A strict-correlation bound on the ground state of three electrons hopping on 12 sites of a honeycomb lattice

A finite lattice model has three spin-polarized electrons, at most one per site. Along two unit vectors at 60°, the sites are A (3,0), B (4,0), C (4,1), D (3,2), E (3,3), F (4,3), G (1,4), H (2,4), J (4,4), K (0,5), L (2,5), M (3,5):

   A B
      C
     D
      E F
   G H   J
  K   L M

The softened Coulomb pair energy 120/√(r² + 1) is rounded to w = 85, 60, 54, 42, 38, 33, 32, 29, 27, 26, 24 at squared distances r² = 1, 3, 4, 7, 9, 12, 13, 16, 19, 21, 25. A trap 17r² around E gives the rounded site energies v = A 153, B 119, C 51, D 17, E 0, F 17, G 51, H 17, J 51, K 119, L 51, M 68. With n_i counting the particles on site i, the Hamiltonian is Ĥ = T + Σ v_i n_i + W, where W is the total repulsion and T hops with amplitude −t = −30 along the bonds AB, BC, CD, DE, EF, EH, FJ, GH, GK, HL, JM, LM. E₀ is its lowest eigenvalue.

Bounds are rounded outwards (lower ones down, upper ones up). Gaps come from the printed numbers.

The pair energies are
   B  C  D  E  F  G  H  J  K  L  M
A 85 60 54 38 32 33 32 26 27 26 24
B    85 60 42 38 32 33 29 26 27 26
C       85 60 54 38 42 38 29 33 32
D          85 60 54 60 42 38 42 38
E             85 60 85 60 42 60 54
F                42 60 85 33 54 60
G                   85 38 85 60 42
H                      54 60 85 60
J                         32 60 85
K                            54 38
L                               85

Upper bounds. Without hopping, the best configuration (list of occupied sites) is DFH, with repulsion 60 + 60 + 60 = 180 and site energy 51, so E₀ ≤ 231. A trial vector from diagonalizing 220 states gives E₀ ≤ 108.34, with ⟨n⟩ = A 0.003, B 0.04, C 0.34, D 0.49, E 0.25, F 0.46, G 0.26, H 0.51, J 0.37, K 0.03, L 0.14, M 0.09 (rounding makes them total 2.98). Gaps are relative to the 122.66 that hopping gains.

Lower bounds. For any potential u, Ĥ = (T + Σ (v_i + u_i) n_i) + (W − Σ u_i n_i). The first part describes free fermions, and is at least the sum of its lowest filled levels, which are rounded down here. The second is classical, and is at least its minimum over the 220 configurations.
1. Take u = 0. The filled levels sum to −50.32 − 9.98 − 3.59 = −63.89. The classical minimum is 85, at AJK. So E₀ ≥ 21.11 (gap 71%).
2. Take u = −v, which leaves bare hopping. The filled levels sum to −67.75 − 50.09 − 42.43 = −160.27. The classical minimum is 180 + 51 = 231, at DFH. So E₀ ≥ 70.73 (gap 31%).
3. Take the mean field of the trial occupations, Σ_{j≠i} w_ij ⟨n_j⟩, rounded and shifted: u = (0, 13, 23, 35, 83, 42, 31, 39, 27, 15, 47, 42). The filled levels sum to 3.23 + 25.82 + 31.83 = 60.88. The classical minimum is 122 − 138 = −16, at BEM. So E₀ ≥ 44.88 (gap 52%).
4. Maximize over u, which is Kohn–Sham theory with the strictly correlated functional, and round: u = (0, 7, 32, 56, 82, 61, 42, 66, 37, 17, 42, 35). The filled levels sum to 16.14 + 39.75 + 47.19 = 103.08. The classical minimum is 124 − 127 = −3, at AFH (tied with 11 others). So E₀ ≥ 100.08 (gap 6.7%).

Before u is rounded, mixtures of the free ground states and of the classical minima share one density, A 0.003, B 0.04, C 0.31, D 0.46, E 0.31, F 0.43, G 0.23, H 0.49, J 0.38, K 0.02, L 0.19, M 0.13 (uncertified; rounding makes them total 2.99). The determinant of the filled levels is itself a trial state, with energy at most 110.4. The gap of 8.26 has two sources: the trial vector lies 1.49 above step 4's sum of levels and 6.77 above its classical minimum. Eight of the vector's likeliest configurations are
configuration | repulsion W | Σu | W − Σu above its minimum | probability
DFH | 60 + 60 + 60 = 180 | 183 | 0 | 0.117
DHJ | 60 + 42 + 54 = 156 | 159 | 0 | 0.095
CFH | 54 + 42 + 60 = 156 | 159 | 0 | 0.085
CHJ | 42 + 38 + 54 = 134 | 135 | 2 | 0.060
DFG | 60 + 54 + 42 = 156 | 159 | 0 | 0.054
DGJ | 54 + 42 + 38 = 134 | 135 | 2 | 0.043
DFL | 60 + 42 + 54 = 156 | 159 | 0 | 0.037
CFG | 54 + 38 + 42 = 134 | 135 | 2 | 0.036

Changing the hopping, with u optimized anew and each gap relative to that hopping's gain:
t | E₀ ≥, with u = 0 | E₀ ≥, best u | E₀ ≤ | gap
2 | 118.0 | 228.25 | 229.14 | 48%
5 | 113.3 | 218.24 | 221.23 | 31%
15 | 83.3 | 173.69 | 180.06 | 13%
30 | 21.1 | 100.08 | 108.34 | 6.7%
50 | −73.4 | −1.78 | 7.49 | 4.1%
200 | −848.1 | −792.78 | −782.04 | 1.1%